A four-state model of the spatial extent of H₂CCN, bounded by hand

H₂CCN is planar (yz), with C–C′–N in that order along the twofold axis z. It has C–H = 1.09 Å, C–C′ = 1.39 Å, C′–N = 1.17 Å and ∠HCC′ = 120°. Take the Coulomb Hamiltonian Ĥ of 15 electrons (6 more are frozen) in 10 orbitals: 4a₁² 5a₁² 6a₁² 1b₂² 7a₁² 1b₁² 2b₂² 2b₁¹ of Hartree–Fock (ROHF) in cc-pVDZ, and the lowest 2 of the 6 virtual combinations closest to the STO-3G space. A is the spatial extent, Σr² over the 15 active electrons, about the centre of nuclear charge (in a₀²).

Keep only the ROHF determinant Φ and the normalized parts 1b₁ 2b₂ → 3b₂ 3b₁ of ĤΦ, 1b₁ → 3b₁ of AΦ and 2b₂² → 3b₂² of ĤΦ. In that order, rounding defines a finite model. With rows separated by semicolons, the energy above Φ's, in 0.01 Eh, is
H = [0, 19, 0, 13; 19, 117, −2, 18; 0, −2, 63, 0; 13, 18, 0, 84],
and A = 121.501 + 0.1B, with
B = [0, 0, 40, 0; 0, −13, 23, 0; 40, 23, −6, 0; 0, 0, 0, −13].
Enclose ⟨B⟩ in the lowest eigenvector ψ of H, whose eigenvalue is E₀. Bounds are rounded outwards.

The bounds on s² and 2sΔ, and the second proof's energy U, are rounded up before they are used. Widths and the percentage come from the printed numbers.

Without its first row and column, H has Gershgorin discs that start at 117 − 2 − 18 = 97, 63 − 2 = 61 and 84 − 18 = 66. By interlacing, its second eigenvalue is at least β = 61. The discs of B give −69 ≤ B ≤ 57. A trial vector with mean energy U and variance σ² is within an angle of ψ whose sine s obeys s² ≤ σ²/(σ² + (β − U)²). If B has mean b and variance Δ² in it, splitting ψ along and across it gives b − 2sΔ − s²(b + 69) ≤ ⟨B⟩ ≤ b + 2sΔ + s²(57 − b).

Φ itself has U = b = 0, σ² = 19² + 13² = 530 and Δ² = 40² = 1600. So s² ≤ 530/(530 + 61²) ≈ 0.125, 2sΔ ≤ 28.3, and ⟨B⟩ lies in [−37, 36].

First-order perturbation theory gives (1, −19/117, 0/63, −13/84), and 20 times that rounds to v = (20, −3, 0, −3). Then v·v = 418, Hv = (−96, −25, 6, −46) and Bv = (0, 39, 731, 39), so U = −1707/418 ≈ −4.0837, σ² = 11993/418 − U² ≈ 12.015, b = −234/418 ≈ −0.560 and Δ² = 537403/418 − b² ≈ 1285. So s² ≤ 12.015/(12.015 + 65.084²) ≈ 0.00283, 2sΔ ≤ 3.82, and ⟨B⟩ lies in [−4.6, 3.5].

Correcting each entry but the first by its residual over H_ii − U gives (20, −3 + 37.3/121.1, −6/67.1, −3 + 58.3/88.1), and 5 times that rounds to v = (100, −13, 0, −12). Then v·v = 10313, Hv = (−403, 163, 26, 58) and Bv = (0, 169, 3701, 156), so U = −43115/10313 ≈ −4.18065, σ² = 193018/10313 − U² ≈ 1.2382, b = −4069/10313 ≈ −0.395 and Δ² = 13750298/10313 − b² ≈ 1333. So s² ≤ 1.2382/(1.2382 + 65.181²) ≈ 0.000292, 2sΔ ≤ 1.25, and ⟨B⟩ lies in [−1.7, 0.9].

A second proof needs no gap. If H + λB − L is positive, its mean in ψ gives λ⟨B⟩ ≥ L − E₀ ≥ L − U, with U = −4.18 from the last v. Each L is just under the lowest eigenvalue of H + λB, found numerically, at the best of 12 round λ of each sign. For λ = 0.02 and L = −4.214 that matrix is [4.214, 19, 0.8, 13; 19, 120.954, −1.54, 18; 0.8, −1.54, 67.094, 0; 13, 18, 0, 87.954]. Eliminating from the last row up, exactly but shown rounded, leaves [2.2925, 16.3395, 0.8; 16.3395, 117.2703, −1.54; 0.8, −1.54, 67.094], then [2.283, 16.3579; 16.3579, 117.2349], and finally 2.283 − 16.3579²/117.2349 ≈ 0.0006. All pivots are positive, so ⟨B⟩ ≥ (−4.214 + 4.18)/0.02 = −1.7.

For λ = −0.02 and L = −4.186 that matrix is [4.186, 19, −0.8, 13; 19, 121.446, −2.46, 18; −0.8, −2.46, 67.306, 0; 13, 18, 0, 88.446]. Eliminating from the last row up, exactly but shown rounded, leaves [2.2752, 16.3543, −0.8; 16.3543, 117.7827, −2.46; −0.8, −2.46, 67.306], then [2.2657, 16.3251; 16.3251, 117.6928], and finally 2.2657 − 16.3251²/117.6928 ≈ 0.001. All pivots are positive, so ⟨B⟩ ≤ (−4.186 + 4.18)/(−0.02) = 0.3.

The second proof's interval is 1.3 times narrower than the first proof's best. Together they put ⟨B⟩ in [−1.7, 0.3], and this model's ⟨A⟩ in [121.331, 121.531] a₀². Diagonalization (uncertified) gives E₀ = −4.191, a second eigenvalue of 62.9 against β = 61, and ⟨B⟩ = −0.717, of whose size the width is 279%. With all ²B₁ states of these orbitals, ⟨A⟩ would be 121.38; the bounds cover neither the truncation nor the rounding.